The 1sσ level of FH⁹⁺ at R = 0.8 bohr

An electron in ℝ³ has H = −½Δ − 9/r_A − 1/r_B in atomic units, with A and B fixed 0.8 apart. In ξ = (r_A+r_B)/0.8 and η = (r_B−r_A)/0.8, 1sσ has axial angular momentum m = 0, no node in ξ and no node in η. We enclose the 1sσ eigenvalue E.

Bounds are rounded outwards (lower ones down, upper ones up). Gaps and percentages come from the printed numbers, unless stated otherwise.

At R = 0 the level is the 1s state of charge 10, at −50. At large R, 1sσ becomes A's n = 1 parabolic state with n₁ = 0, n₂ = 0, at −81/2. The multipole series −81/2 − 1/R estimates −41.75000, without proof.

With E = −(25/8)p², 2r_Ar_B(H−E) splits into
X = −∂(ξ²−1)∂ + p²(ξ²−1) − 8ξ on ξ > 1 and Y = −∂(1−η²)∂ + p²(1−η²) − 6.4η on |η| < 1.
Let α be X's lowest eigenvalue, and β Y's lowest. Both grow with p, and they cancel at the p of 1sσ. So any p and λ with α ≥ λ ≥ −β prove E ≥ −(25/8)p², and the reverse inequalities prove the reverse.

For a lower bound take p = 3.68 and λ = −0.75, and put ν = 8/2p = 25/23 and x = 7.36(ξ−1). Expand in Laguerre functions, f = e^(−x/2) Σ cₖLₖ(x). X is the diagonal 14.72(k+1/2) − ν(ν−1) − 8, plus D†D with D = x d/dx + x/2 − 2/23. D†D is a sum of squares that link neighbouring k. Dropping the squares that reach k ≥ 2 can only lower X + 0.75. It leaves a diagonal tail ≥ 29.4 and this form, exact in the proof and rounded here:
0.01548c₀² + 14.74c₁² + (0.08696c₀ + c₁)².
Gaussian elimination, here and below on the exact form, gives the pivots 0.0230 (c₀), 15.4 (c₁). Each negative one counts an eigenvalue under λ, and with no negative pivot, α ≥ −0.75.

On series Σ (2l+1)uₗPₗ(η) of Legendre polynomials, Y − 0.75 has the form Σ [(2l+1)(l²+l−7.15)uₗ² + 6.4(l+1)(uₗ−uₗ₊₁)² + 13.5424(l+1)(l+2)(uₗ−uₗ₊₂)²/(2l+3)]. Dropping the squares that reach l ≥ 6 leaves a tail ≥ 34.85 and this symmetric 6×6 band matrix:
l | diagonal | to l+1 | to l+2 | pivot
0 | 8.278 | −6.4 | −9.028 | 8.28
1 | 20.00 | −12.8 | −16.25 | 15.1
2 | 58.49 | −19.2 | −23.22 | 22.7
3 | 125.1 | −25.6 | −30.09 | 35.0
4 | 196.5 | −32 | – | 43.7
5 | 313.4 | – | – | 103
With no negative pivot, β ≥ 0.75 and E ≥ −(25/8)(3.68)² ≥ −42.32.

For an upper bound keep every square, but set the coefficients with k ≥ 2 or l ≥ 6 to zero, which can only raise α and β. At p = 3.65, λ = −0.79 and ν = 80/73, X + 0.79 gives
−0.01509c₀² + 14.58c₁² + (0.09589c₀ + c₁)² + (−0.9041c₁)²,
which is about −0.0059 at (c₀, c₁) = (1, 0), so α < −0.79. Y − 0.79 gives Σ [(2l+1)(l²+l−7.19)uₗ² + 6.4(l+1)(uₗ−uₗ₊₁)² + 13.3225(l+1)(l+2)(uₗ−uₗ₊₂)²/(2l+3)], which is about −62 at (u₀, u₁, u₂, u₃, u₄, u₅) = (50, 36, 20, 9, 3, 1). So β < 0.79 and E < −41.63.

Keeping N Laguerre and L Legendre terms, and tuning p, gives these bounds on E. The spreads are the distances between the two bounds on α, and on β, at the true p.
N | L | α spread | β spread | lower | upper | gap/(−E) | time
0 | 0 | – | – | −157 | none | – | 5 ms
2 | 2 | 3×10⁻⁵ | 9 | −125 | −28 | 232% | 10 ms
2 | 4 | 3×10⁻⁵ | 2 | −55.7 | −40.4 | 37% | 10 ms
2 | 6 | 3×10⁻⁵ | 0.05 | −42.04 | −41.72 | 0.77% | 7 ms
2 | 8 | 3×10⁻⁵ | 0.0004 | −41.7532 | −41.7507 | 0.0060% | 8 ms
2 | 10 | 3×10⁻⁵ | 1×10⁻⁶ | −41.75106 | −41.75088 | 0.00043% | 9 ms
3 | 10 | 3×10⁻⁷ | 1×10⁻⁶ | −41.7509130 | −41.7509054 | 1.8×10⁻⁵% | 9 ms
4 | 12 | 7×10⁻⁹ | 1×10⁻⁹ | −41.750905914 | −41.750905867 | 1.1×10⁻⁷% | 10 ms
The first row, with no squares, solves 2p + 4/p − 16/p² = 14.4. With long cuts but one whole group of squares omitted, the bound is −95.8 without p²(1−η²) (129% too low), −47.5 without 6.4(1−η) (14% too low) and −41.798 without D†D (0.11% too low). The estimate −41.75000 was 0.0022% too high.

Uncertified, the eigenfunctions of X and Y for 1sσ have ⟨ξ⟩ = 1.138, ⟨ξ²⟩ = 1.315, ⟨η⟩ = 0.860 and ⟨η²⟩ = 0.760. So ⟨1/r_A⟩ = (5/2)(1.138 + 0.860)/(1.315 − 0.760) = 9.00, ⟨1/r_B⟩ = (5/2)(1.138 − 0.860)/(1.315 − 0.760) = 1.25. Their unrounded values give ⟨−½Δ⟩ = 40.5 and, by the virial theorem, dE/dR = 1.6.

Changing the number of ξ nodes from 0, cuts that reach a gap of 0.01% before rounding give:
level | ξ, η nodes | p | N | L | E
1sσ | 0, 0 | 3.7 | 2 | 8 | [−41.754, −41.750]
2sσ | 1, 0 | 1.9 | 3 | 7 | [−10.985, −10.984]
3sσ | 2, 0 | 1.3 | 5 | 6 | [−5.0500, −5.0498]
4sσ | 3, 0 | 0.96 | 6 | 6 | [−2.9004, −2.9002]
5sσ | 4, 0 | 0.78 | 10 | 5 | [−1.8819, −1.8817]
Written as −100/(2(n−δ)²), their midpoints have the quantum defects δ ≈ −0.094, −0.134, −0.147, −0.152 and −0.155.